Two electrons in a prolate quantum dot

Two electrons in a trap with frequencies 1.8, 1.8 and 1 have the relative Hamiltonian H = p² + ¼[3.24(x² + y²) + z²] + λ/r on ℝ³, in oscillator units, with λ = 2. E₁ ≤ E₂ ≤ … are its singlet levels that are odd in z, with angular momentum 3 about that axis.

Bounds, including ρ, are rounded outwards (lower ones down, upper ones up). Gaps come from the printed numbers.

At λ = 0, the levels (i + ½) + 1.8(j + 1), with i odd and j = 3, 5, …, begin with 8.7 at (1, 3), 10.7 at (3, 3), 12.3 at (1, 5), 12.7 at (5, 3) and 14.3 at (3, 5). The tangent 2/r ≥ 3/2.81 − r²/2.81³ takes 0.1803 off each squared trap frequency, leaving modes 0.9054 and 1.7492. So E₁ ≥ 9.422 from 1.0676 + 1.5 × 0.9054 + 4 × 1.7492 and E₂ ≥ 11.233 from 1.0676 + 3.5 × 0.9054 + 4 × 1.7492.

Trial functions are rᵏ Y(l, m = 3) exp(−0.325r²), with θ the angle from the z axis and |l| ≤ k ≤ D. H sends rᵏ to [l(l + 1) − k(k + 1)]rᵏ⁻² + λrᵏ⁻¹ + (1.3k + 1.95)rᵏ + (0.3875 − 0.56 cos²θ)rᵏ⁺², and between l = 4, 6 and 8, cos²θ has diagonal 3/11, 13/33, 25/57 and couplings √(48/1573) and √(88/1989).

Levels rise with λ, and if Eₙ₊₁ ≥ ρ, a state with mean η < ρ and variance σ² proves Eₙ ≥ η − σ²/(ρ − η). So start from E₅ ≥ 14.3, and raise λ while the Ritz value of E₄ (D = 28) stays under that.
λ | Ritz values just below η | η − σ²/(ρ − η) | from here on
2 | 9.48, 11.36, 13.02 | 13.2937 − (2.0×10⁻¹⁰)/(14.3 − 13.2937) | E₄ ≥ 13.293

At λ = 2, take ρ = 13.293. On the lowest three Ritz vectors, each negative eigenvalue μ of H − ρ against (H − ρ)² gives one of Lehmann's lower bounds ρ + 1/μ, from E₃ down. E₁'s gap is relative to its Coulomb shift 0.779.
D | functions | E₃ | E₂ | E₁ | σ² for E₁ | gap | time
6 | 4 | [11.11, 13.55] | [9.48, 11.88] | ≤ 9.526 | 0.25 | – | 6 ms
8 | 9 | [11.61, 13.11] | [10.80, 11.46] | [9.464, 9.484] | 0.032 | 2.6% | 7 ms
12 | 25 | [12.994, 13.023] | [11.3555, 11.3615] | [9.479403, 9.479454] | 0.00019 | 0.0065% | 10 ms
16 | 49 | [13.02200, 13.02217] | [11.360327, 11.360366] | [9.47943970, 9.47943985] | 5.5×10⁻⁷ | 1.9×10⁻⁵% | 20 ms
24 | 121 | [13.022163191, 13.022163193] | [11.360361220, 11.360361221] | [9.479439818, 9.479439819] | 1.6×10⁻¹² | 1.3×10⁻⁷% | 80 ms
For E₁ alone, ρ = 11.233 would have served too. E₁'s trial state has weights 0.8900, 0.1023, 0.0072, 0.0004 in l = 4, 6, 8, 10, and under 0.0001 in each other l.